Consistent marginals for a spin-½ chain of period two with XXX, ZX, ZZ and Z terms

Each cell n ∈ ℤ has two spins ½, with Pauli matrices (Xₙ, Yₙ, Zₙ) and (X′ₙ, Y′ₙ, Z′ₙ), and

H = Σₙ [X′ₙXₙ₊₁X′ₙ₊₁ + Z′ₙXₙ₊₁ + ZₙZ′ₙ + Zₙ].

Bound the ground-state energy per cell, e, by requiring a cluster's density matrix to look translation invariant.

Gaps and percentages come from the printed, rounded numbers, unless stated otherwise.

On the consecutive sites 1, 1′, 2, 2′ (written 1…2′), sharing each term equally among its copies gives

K = X′₁X₂X′₂ + Z′₁X₂ + (1/2) (Z₁Z′₁ + Z₂Z′₂ + Z₁ + Z₂),

whose translates add up to H. The lowest of the 16 levels of K is −1 − √3 ≈ −2.7321. So e ≥ −2.733 (bounds are verified and rounded outwards). Averaged over translations, the true state has the same reduced density matrix (marginal) on sites 1, 1′ and on 2, 2′, and minimizing ⟨K⟩ under that condition raises the bound to −2.481. To see what matters, each row below requires one more operator to have the same mean on all its copies in the cluster. Each was picked for its gain and simplicity, from up to 13 tried at that step.

operator | copies' means in the previous optimal density matrix | e ≥ | part of the full gain so far
Zₙ | −1.00, −0.58 | −2.562 | 68%
Z′ₙ | 0.63, 0.86 | −2.484 | 99%

The multipliers of these conditions add terms that cancel between translates. Rounded, they give the certificate

K′ = X′₁X₂X′₂ + Z′₁X₂ + 0.5 Z₁Z′₁ + 0.5 Z₂Z′₂ − 0.3 Z₁ + 1.3 Z₂ − 0.4 Z′₁ + 0.4 Z′₂.

The lowest of the 16 levels of K′ is −(1 + √131)/5 ≈ −2.4891. So e ≥ −2.490. The last row's −2.484 uses the multipliers before rounding, and the full −2.481 uses all the conditions, in separate certificates.

On sites 1…3, equal shares give −2.74181, and equal marginals on 1, 1′, 2 and on 2, 2′, 3 give −2.4524.

operator | copies' means in the previous optimal density matrix | e ≥ | part of the full gain so far | lost if only this row is dropped (from unrounded values)
Zₙ | −1.00, −0.68, −0.68 | −2.6460 | 33% | 38%
Xₙ | 0.00, −0.26, −0.66 | −2.5258 | 75% | 5%
Z′ₙXₙ₊₁ | −0.39, −0.57 | −2.5071 | 81% | 17%
ZₙZ′ₙZₙ₊₁ | 0.82, 0.68 | −2.4773 | 91% | 7%
ZₙXₙ₊₁ | 0.44, 0.33 | −2.4706 | 94% | 7%
ZₙZ′ₙ | −0.75, −0.89 | −2.4547 | 99% | 5%

Rounded, the multipliers of these conditions give

K″ = X′₁X₂X′₂ + 0.98 Z′₁X₂ + 0.02 Z′₂X₃ + 0.7 Z₁Z′₁ + 0.3 Z₂Z′₂ − 0.06 Z₁ + 1.3 Z₂ − 0.24 Z₃ + 0.22 X₂ − 0.22 X₃ + 0.4 Z₁Z′₁Z₂ − 0.4 Z₂Z′₂Z₃ + 0.32 Z₁X₂ − 0.32 Z₂X₃.

The lowest of the 32 levels of K″ is −2.46225. So e ≥ −2.4623. The last row's −2.4547 uses the multipliers before rounding, and the full −2.4524 uses all the conditions, in separate certificates.

Matrix-product states of bond dimension χ give e ≤ −2.424 (χ = 2), −2.44400 (χ = 4) and −2.44413 (χ = 8 to 32). The best product state found has −2.23607, so the correlation energy is about 0.20806. The table's three lower bounds impose no condition, equal means for the terms of H, and equal marginals. The gap from the third to −2.44413 is given relative to the correlation energy.

best cluster tried of each length | states | no condition | terms of H | marginals | gap | time
1′, 2, 2′ | 8 | −2.614 | −2.614 | −2.614 | 82% | 0.4 s
1…2′ | 16 | −2.733 | −2.562 | −2.481 | 18% | 0.02 s
1…3 | 32 | −2.74181 | −2.562 | −2.4524 | 4.0% | 0.03 s
1′…4 | 64 | −2.619 | −2.472 | −2.44496 | 0.40% | 0.07 s
1′…4′ | 128 | −2.494 | −2.460 | −2.44429 | 0.077% | 0.4 s
1…4′ | 256 | −2.557 | −2.460 | −2.44429 | 0.077% | 4 s

Hence −2.44429 ≤ e ≤ −2.44413. The lower bound comes from the marginals on sites 1…4′, by a separate certificate that is not printed. On sites 1…4′, operators outside H close 99% of the gap left at −2.460.

uncertified mean | optimum on 4 spins | on 8 | trial state
X′ₙXₙ₊₁X′ₙ₊₁ | −0.460 | −0.397 | −0.396
Z′ₙXₙ₊₁ | −0.448 | −0.397 | −0.396
ZₙZ′ₙ | −0.816 | −0.837 | −0.837
Zₙ | −0.756 | −0.814 | −0.814
Z′ₙ | 0.754 | 0.822 | 0.822

The optimum has entropy 0.57 bits on sites 1…2′ but 0.73 on 1, 1′, a drop that no translation-invariant state can have. On 1…4′ the drop is 0.55 bits.

With coefficient g on O = Zₙ, equal marginals within sites 1′…4′ and freshly optimized trial states with χ ≤ 16 give:

g | e ≥ | e ≤ | product state | gap | ⟨O⟩ at the optimum | in the trial state
0.25 | −1.9061 | −1.9002 | −1.6008 | 2.0% | −0.544 | −0.585
0.5 | −2.0633 | −2.0621 | −1.8028 | 0.46% | −0.692 | −0.699
1 | −2.44429 | −2.44413 | −2.23607 | 0.077% | −0.814 | −0.814
1.5 | −2.867229 | −2.867188 | −2.692582 | 0.023% | −0.872 | −0.872
2 | −3.312636 | −3.312622 | −3.162278 | 0.0093% | −0.907 | −0.907